Diffusion coefficient of an exclusion process whose hops depend on four neighbours

Each site of an infinite chain is empty (0) or holds a particle (1). Strings of adjacent sites change at these rates:
001001 ⇌ 000101: 5 both ways
001010 ⇌ 000110: 5 both ways
011000 ⇌ 010100: 5 both ways
011001 ⇌ 010101: 3 both ways
011010 ⇌ 010110: 3 both ways
011011 ⇌ 010111: 1 both ways
101000 ⇌ 100100: 5 both ways
101001 ⇌ 100101: 3 both ways
101010 ⇌ 100110: 3 both ways
101011 ⇌ 100111: 1 both ways
111001 ⇌ 110101: 1 both ways
111010 ⇌ 110110: 1 both ways
111011 ⇌ 110111: 1 both ways
In equilibrium the sites are independent, and 0, 1 have probabilities 1/3, 2/3. Particles are conserved, so there is no gap: if nothing else is conserved, hydrodynamics predicts that a wave of small wave number k relaxes at the rate Dk². Bound the Green–Kubo coefficient D.

Bounds are rounded outwards (lower ones down, upper ones up). Percentages come from the printed bounds, and the one after “at least” is rounded down.

The density is 2/3, and the particle number's variance per site is χ = 2/9. By the Varadhan–Spohn formula, Dχ is the infimum of ΣPc(d + δG)². The sum is over the forward moves, of probability P, rate c and particle displacement d, and δG is the change in any weighted count G of local patterns. G = 0 gives Dχ ≤ (4/729)(5) + (4/729)(5) + (4/729)(5) + (8/729)(3) + (8/729)(3) + (16/729) + (4/729)(5) + (8/729)(3) + (8/729)(3) + (16/729) + (16/729) + (16/729) + (32/729) = 272/729, so D ≤ 136/81.

Upper bounds. Let N count a pattern, with * for any site. Scaling one count optimally removes b²/A, where b = ΣPc·d·δG and A = ΣPc·δG². For G = N(1*111) − N(111*1), the flux Pc, in units of 1/59049, splits by (d, δG) as (1, −1): 1280, (1, 0): 15280, (1, 1): 5056, (1, 2): 416. The distinct gains from a pattern of up to 5 sites that contains no 0, alone or less its mirror image:
G | b | A | D ≤
N(1*11) | 8/243 | 904/6561 | 1.644
N(1**11) | 104/6561 | 0.2955 | 1.676
N(1*111) | 256/6561 | 704/6561 | 1.616
N(1*11) − N(11*1) | 16/243 | 512/2187 | 1.596
N(1**11) − N(11**1) | 208/6561 | 0.1661 | 1.652
N(1*111) − N(111*1) | 512/6561 | 0.1355 | 1.477

Lower bounds. Take other reversible rates a, of either sign, on the same moves, such that forward minus backward rates in a window equal h(window less its last site) − h(window less its first). Then ΣPa·δG = 0 for every G, and Cauchy–Schwarz gives Dχ ≥ (ΣPad)²/Σ(Pa²/c).

Optimizing over all patterns, or all such rates, within a window:
sites | independent choices of a | D ≥ | D ≤ | seconds
2 | – | – | 1.680 | <0.01
3 | – | – | 1.680 | <0.01
4 | – | – | 1.596 | <0.01
5 | – | – | 1.469 | 0.01
6 | 2 | none | 1.283 | 0.1
7 | – | – | 1.240 | 0.1
8 | 6 | 0.2682 | 1.214 | 0.6
10 | 21 | 0.5468 | – | 1

So 0.5468 ≤ D ≤ 1.214, a width of 55% of the upper bound. The uncorrelated estimate G = 0 is too high by at least 38%. With the same rates at other densities (a on 8 sites, G on 7):
density | bound from G = 0 | D ≥ | D ≤
2/11 | 2.278 | 1.835 | 2.029
2/5 | 2.599 | 1.143 | 2.044
6/7 | 1.130 | 0.8284 | 1.019
18/19 | 1.018 | 0.9766 | 1.002